Saturation field of competing exchange on the trellis lattice with centred triangles, J = (−1, 0.6, 0.4, 1, 0.6)

Spins 1/2 sit on the infinite trellis lattice with centred triangles. Its 2D cell has four sites (A1, A2, B1, B2), and A1(1,0) is A1 shifted by (1,0) cells. Each cell's eleven bonds form five symmetry classes:
class 1, J₁ = −1: A1–A1(1,0), A2–A2(1,0) (making chains)
class 2, J₂ = 0.6: A1–A2, A1–A2(1,0) (making chains)
class 3, J₃ = 0.4: A1–A2(0,1) (making dimers)
class 4, J₄ = 1: A1–B1, A2–B2 (spokes, making dimers)
class 5, J₅ = 0.6: A1–B2, A1–B2(1,0), A2–B1, A2–B1(−1,0) (spokes, making chains)
H = Σ J Sᵢ·Sⱼ − h Σ Sᶻᵢ counts each bond once, with ħ = 1. Bound h*, the least h at which the fully polarized state is a ground state.

Bounds are rounded outwards (lower ones down, upper ones up). Gaps come from the printed bounds.

Let p₁, p₂, p₃, p₄, p₅ average the singlet projector Π = 1/4 − S·S by class, and n average ν = 1/2 − Sᶻ. A cell's energy exceeds the polarized state's by 2p₁ − 1.2 p₂ − 0.4 p₃ − 2p₄ − 2.4 p₅ + 4hn. Since 0 ≤ Πᵢⱼ ≤ νᵢ + νⱼ, and the antiferromagnetic couplings sum to 3.8 at A1 and 2.2 at B1, h* ≤ 3.8.

Give a magnon, or one flipped spin, the amplitudes u = −1, 1, 0, 0 on A1, A2, B1, B2 in every cell. A bond's Π is then (Δu)²/2, and by class Σ(Δu)² is 0, 2 × 2² = 8, 4, 2 × 1² = 2 and 4 × 1² = 4. So h* ≥ (0.6 × 8 + 0.4 × 4 + 2 + 0.6 × 4)/(2 × 2) = 27/10 = 2.7.

This optimized state lies below the polarized one for h under its entry, by interval arithmetic.
state | h* ≥
one magnon, with Bloch phases (0°, 0°) per cell | 2.706
A search for compact bound states of two, three or four magnons found none that beats one magnon.

Spread the coefficients of 2p₁ − 1.2 p₂ − 0.4 p₃ − 2p₄ − 2.4 p₅ + 4hn over a cluster to make an operator W, perhaps with added terms whose weights cancel over equivalent places. If W ≥ 0, then summing its symmetry copies shows that no state lies below the polarized one, so h* ≤ h. Here is one of 12 clusters tried with tuned weights, the best trade-off of bound and simplicity in its size range:
I, A1 with four of its eight neighbours and two further sites: A1, A2, A2(1,0), B2, B2(1,0), A1(0,−1), A1(1,−1)
The table has the best h at which a search by Newton's method certified each, to 0.001, with the number of free weights in brackets.
cluster | sites | equal weights | tuned weights | added pair terms | added three-site terms | gap relative to 2.706 | seconds
I | 7 | 5.175 | 2.707 (3) | 2.707 (5) | 2.707 (9) | 0.037% | 0.8

At h = 2.71, number the sites of I from 1 to 7 and share out these weights evenly:
Π, class 1, total 2: 1 over 2–3; 1 over 6–7
Π, class 2, total −1.2: −1.2 over 1–2, 1–3
Π, class 3, total −0.4: −0.4 over 2–6, 3–7
Π, class 4, total −2: −2 over 2–4, 3–5
Π, class 5, total −2.4: −2.4 over 1–4, 1–5
ν, A sites, total 5.42: 2.5 over 1; 2.52 over 2, 3; 0.4 over 6, 7
ν, B sites, total 5.42: 5.42 over 4, 5
With 1 to 6 flipped spins, W's lowest levels are 0.0010, 0.11, 0.32, 0.98, 2.5, 5.9, and no other sector of flipped spins goes below the least of them. Interval Cholesky factorization proves W ≥ 0.0010 outside the polarized state, where it vanishes, so h* ≤ 2.71. The table's 2.707 comes from a separate certificate at that h, with the weights tuned to seven decimals.

The best upper bound is the table's entry for I with tuned weights, whose certificate isn't printed. So 2.706 ≤ h* ≤ 2.707. The two sides are only 0.001 apart.